The head of the 3 ← 0 band of ¹³³Cs¹⁹⁷Au

For the ¹Σ⁺ state of ¹³³Cs¹⁹⁷Au, let ρ = r/(3.165 Å) > 0 be the scaled bond length and z = 1 − 1/ρ. At rotational quantum number J, in cm⁻¹,

H_J = 0.02121(−d²/dρ² + J(J + 1)/ρ²) + V, V = 95800z² − 70000z³ − 9000z⁴ − 248000z⁵ + 3500000z⁶.

The constant B = 0.02121 belongs to the reduced mass 79.358 u. V was fitted to CCSD(T)/def2-TZVPP energies from 2.85 to 3.64 Å (rms error 0.4 cm⁻¹ about its unrounded minimum) and made to keep a single well outside that range; the rounded numbers define H_J.

Its eigenvalues are E(v, J), v = 0, 1, …. The R branch has lines R(J) = E(3, J + 1) − E(0, J). Find a J at which they stop rising and turn back, and prove it. All claims are about this model, not about experiment.

Bounds, including derived ones, are rounded outwards (lower ones down, upper ones up). Widths come from the rounded bounds, not all of which are printed.

An uncertified grid solution has rotational constants B₀ = 0.0211840 and B₃ = 0.0210282. With m = J + 1 the lines are then near 268.88 + 0.0422122m − 0.0001558m², highest at J ≈ 134.47. The centrifugal term −4Dm³, with D = 0.02121²/95800 = 4.70×10⁻⁹, moves this to 131.3, and the grid's own lines peak at J = 132. A proof needs opposite signs for

R(132) − R(131) = E(3, 133) − E(3, 132) − E(0, 132) + E(0, 131),
R(133) − R(132) = E(3, 134) − E(3, 133) − E(0, 133) + E(0, 132).

Upper bounds alone decide neither. Sharp lower bounds up to v = 3 need a rough one on v = 4. Sturm's theorem gives V ≥ 85300(z − 0.0004)² − 0.2 on z < 1. This Kratzer potential has the exact levels 85300·0.9996²·(1 − g/n²) − 0.2, with g = 85300/0.02121 = 4021687.88 and n = v + ½ + √(g + (J + ½)²). Hence E(4, 131) ≥ 743.48 (n = 2014.221407), E(4, 132) ≥ 748.99 (n = 2014.287087), E(4, 133) ≥ 754.54 (n = 2014.353262) and E(4, 134) ≥ 760.13 (n = 2014.419932).

At J = 133, the 4 functions ρ^(2114.5 + k) exp(−2100ρ), k = 0, 1, 2, 3, have Ritz values θ = 421.103270, 510.074963, 598.787299, 687.247784, rounded up. The residuals (H − θᵢ)φᵢ of the Ritz vectors have the Gram matrix

G ≈ [0.02103418, −0.1805642, 0.02551796, −0.0001112471; −0.1805642, 1.561982, −0.4177443, 0.1797909; 0.02551796, −0.4177443, 3.936562, −1.203525; −0.0001112471, 0.1797909, −1.203525, 7.843173].

The distances to 754.54 are d = 333.4367, 244.4650, 155.7527, 67.29222. Lehmann's lower bounds are the eigenvalues of the matrix form of Temple's formula,

θᵢδᵢⱼ − Gᵢⱼ/√(dᵢdⱼ) ≈ [421.103207, 0.000632, −0.000112, 0.000001; 0.000632, 510.068573, 0.002141, −0.001402; −0.000112, 0.002141, 598.762024, 0.011756; 0.000001, −0.001402, 0.011756, 687.131229],

namely E(0, 133) ≥ 421.103206, E(1, 133) ≥ 510.068572, E(2, 133) ≥ 598.762022 and E(3, 133) ≥ 687.131230.

The table's first two rows take their upper bounds from ρ^2114.5 to ρ^2117.5, times exp(−2100ρ), and each later row adds one power at either end. Widths of enclosures are relative to 2B = 0.04242, the spacing of lines near the band's origin. Bounds that are not printed are kept to 8 decimals. Lehmann's times leave out optimizing the Kratzer potential and the exponents.

lower bounds | width of E(0, 133) | width of E(3, 133) | R(132) − R(131) | R(133) − R(132) | time
Kratzer | 7210% | 39200% | [−20, 20] | [−20, 20] | 200 ms
Lehmann, 4 functions | 0.15% | 275% | [−0.12, 0.12] | [−0.12, 0.12] | 30 ms
Lehmann, 6 functions | 0.00017% | 267% | [−0.12, 0.12] | [−0.12, 0.12] | 30 ms
Lehmann, 8 functions | 2.4×10⁻⁵% | 0.083% | [0.000160, 0.000231] | [−0.000161, −0.000090] | 30 ms
Lehmann, 10 functions | 2.4×10⁻⁵% | 0.00014% | [0.00019552, 0.00019565] | [−0.00012526, −0.00012509] | 40 ms

Both signs are first decided with 8 functions. The last row gives

J | E(0, J) | E(3, J + 1) | R(J)
131 | [409.96285294, 409.96285295] | [681.66904916, 681.66904921] | [271.70619621, 271.70619627]
132 | [415.51234087, 415.51234088] | [687.21873267, 687.21873273] | [271.70639179, 271.70639186]
133 | [421.10321088, 421.10321089] | [692.80947749, 692.80947758] | [271.7062666, 271.7062667]

So the R branch of ¹³³Cs¹⁹⁷Au turns back at J = 132, about 2.83 cm⁻¹ above the band's origin. The rigid estimate 134.47 is 2 lines too late, and the corrected one, 131.3, is 1 line too early.

Gaps and ratios use the printed bounds unless stated. Intermediate decimals and uncertified values are each rounded from full precision, but the formula for the lines and both estimates of J use the printed constants.